²³F in the p1/2–s1/2–d5/2 shell model with a surface delta force, spin 5/2

²³F is modelled as three protons and eight neutrons outside an inert ¹²C core, in the finite basis of the orbits 0p1/2, 1s1/2 and 0d5/2 at ε = 0, 3.1 and 3.9 MeV. They interact only through the surface delta force −4πA δ(Ω₁₂), with all radial integrals set to 1 and A = 0.8 MeV for pairs of isospin 0 and 1.2 MeV for isospin 1. Bound E, the lowest of the 164 levels with spin I = 5/2 and either parity.

Bounds are rounded outwards (lower ones down, upper ones up). Gaps come from the printed numbers, and each set of other percentages is rounded to sum to 100%, counting any unlisted rest.

Diagonal elements of the interaction V, in MeV:
p1/2–p1/2, J = 0, 1: −1.20, −0.80
p1/2–s1/2, J = 0, 1: −1.60, −1.07 (T = 0) and 0, −0.80 (T = 1)
p1/2–d5/2, J = 2, 3: −1.60, −0.91 (T = 0) and 0, −1.03 (T = 1)
s1/2–s1/2, J = 0, 1: −1.20, −0.80
s1/2–d5/2, J = 2, 3: −0.64, −1.60 (T = 0) and −1.44, 0 (T = 1)
d5/2–d5/2, J = 0…5: −3.60, −1.30, −0.82, −0.73, −0.34, −1.14
Between J = 0 pairs in p1/2, s1/2, d5/2, V ≈ [−1.20, −1.20, −2.08; −1.20, −1.20, −2.08; −2.08, −2.08, −3.60].

Average over all determinants of protons (p1/2)² (s1/2)¹, neutrons (p1/2)² (s1/2)² (d5/2)⁴. Pair counts times means of the unrounded V, isospin 0 then 1, are 3·(−0.800) + 3·(−1.200) for p1/2–p1/2, 3·(−1.200) + 9·(−0.600) for p1/2–s1/2, 4·(−1.200) + 12·(−0.600) for p1/2–d5/2, 1.5·(−0.800) + 1.5·(−1.200) for s1/2–s1/2, 2·(−1.200) + 10·(−0.600) for s1/2–d5/2 and 6·(−0.720) for d5/2–d5/2. With Σε = 24.9, this centroid, taken without regard to spin, is −17.82.

H is the sum over 55 pairs of V + (ε₁ + ε₂)/10, whose lowest eigenvalues, with their (J, T), are at least −5.425 (0⁺, 1), −1.800 (1⁺, 0), −1.590 (3⁺, 0) and −1.535 (2⁺, 1). So E ≥ 55·(−5.425) ≥ −298.38. By Sasaki's bound one pair state holds at most (11 − 1)/2 = 5 pairs, so filling the multiplets gives E ≥ 15·(−5.425) + 15·(−1.800) + 25·(−1.590) ≥ −148.13.

Minimizing ⟨H⟩ over two-body density matrices that obey necessary conditions gives a lower bound. Coupled to good angular momentum, the matrix has 30 entries, with ⟨I²⟩ = 35/4 (which fixes the spin only on average) and ⟨T²⟩ ≥ 35/4. D, Q and G require ⟨O†O⟩ ≥ 0 for O = aa, a†a† and a†a, and T1 and T2 require ⟨O†O + OO†⟩ ≥ 0 for a†a†a† and a†a†a, in blocks labelled by the rank, parity and isospin of O. Where a row's optimum clearly violates a block not yet imposed, one is named. The last row gives up isospin averaging, to fix exactly Z = 3 valence protons.
conditions | blocks, largest size | E ≥ | gap | violated eigenvalue | time
D | 16, 3 | −198.88 | 3389% | G(1⁺, 0): −8.5 | 20 ms
DQ | 32, 3 | −119.71 | 1863% | G(0⁻, 0): −3.5 | 30 ms
DG | 36, 3 | −34.25 | 217% | Q(1⁺, 0): −0.23 | 40 ms
DQG | 52, 3 | −33.27 | 198% | T2(3/2⁺, 1/2): −0.32 | 40 ms
+T1 | 75, 8 | −29.17 | 119% | T2(3/2⁺, 1/2): −0.12 | 80 ms
+T2 | 102, 24 | −26.70 | 71% | – | 0.2 s
+sharp Z | 110, 48 | −25.27 | 44% | – | 1 s
From above, diagonalization in the better parity sector (269 states, 50 ms) gives −23.01. So −25.27 ≤ E ≤ −23.01 MeV, with the lower bound from the +sharp Z row, whose own certificate isn't printed. Gaps to that upper bound are shares of 5.19 MeV, the trial state's gain below the centroid.

In the trial state, the DQG certificate's squares make up its gap of 10.26 MeV (G 62%, Q 22%, D 16%). Of its 20 G blocks, these matter most. Listed, from unrounded values, are the lowest eigenvalue at the DQ optimum, the MeV lost if the block is dropped, its squares' value in the trial state, and the main transitions in its leading square.
block | eigenvalue | loss | value | transitions
(3⁺, 0) | −1.73 | 11 | 1.46 | 36% s1/2→d5/2, 36% d5/2→s1/2, 28% d5/2→d5/2
(1⁺, 0) | −3.50 | 3.4 | 0.38 | 63% d5/2→d5/2, 36% p1/2→p1/2
(2⁻, 0) | −1.73 | 1.6 | 0.30 | 89% d5/2→p1/2, 11% p1/2→d5/2
(3⁻, 0) | −1.73 | 1.2 | 0.49 | 75% d5/2→p1/2, 25% p1/2→d5/2
(1⁻, 0) | −3.50 | 1.1 | 0.21 | 72% s1/2→p1/2, 28% p1/2→s1/2
(0⁻, 0) | −3.50 | 0.46 | 0.06 | 99% s1/2→p1/2
(1⁺, 1) | −0.90 | 0.29 | 1.30 | 47% d5/2→d5/2, 37% s1/2→s1/2, 16% p1/2→p1/2
(3⁺, 1) | −0.27 | 0.096 | 1.04 | 55% d5/2→d5/2, 23% s1/2→d5/2, 22% d5/2→s1/2

The orbits' occupations (uncertified), and the number of pairs in the fullest J = 0 isotriplet:
optimum | p1/2 | s1/2 | d5/2 | pairs
DQ | 2.00 | 2.00 | 7.00 | 23.36
DQG | 3.00 | 2.00 | 6.00 | 2.89
+T1 | 3.31 | 2.18 | 5.51 | 3.15
+T2 | 3.46 | 2.47 | 5.08 | 2.81
diagonalization | 3.60 | 1.84 | 5.56 | 2.82

With ⟨H⟩ ≤ −23.01 added, the last rung proves that the lowest state has, on average, 2.23 to 3.95 nucleons in p1/2, 0.91 to 3.31 in s1/2 and 4.40 to 6.91 in d5/2.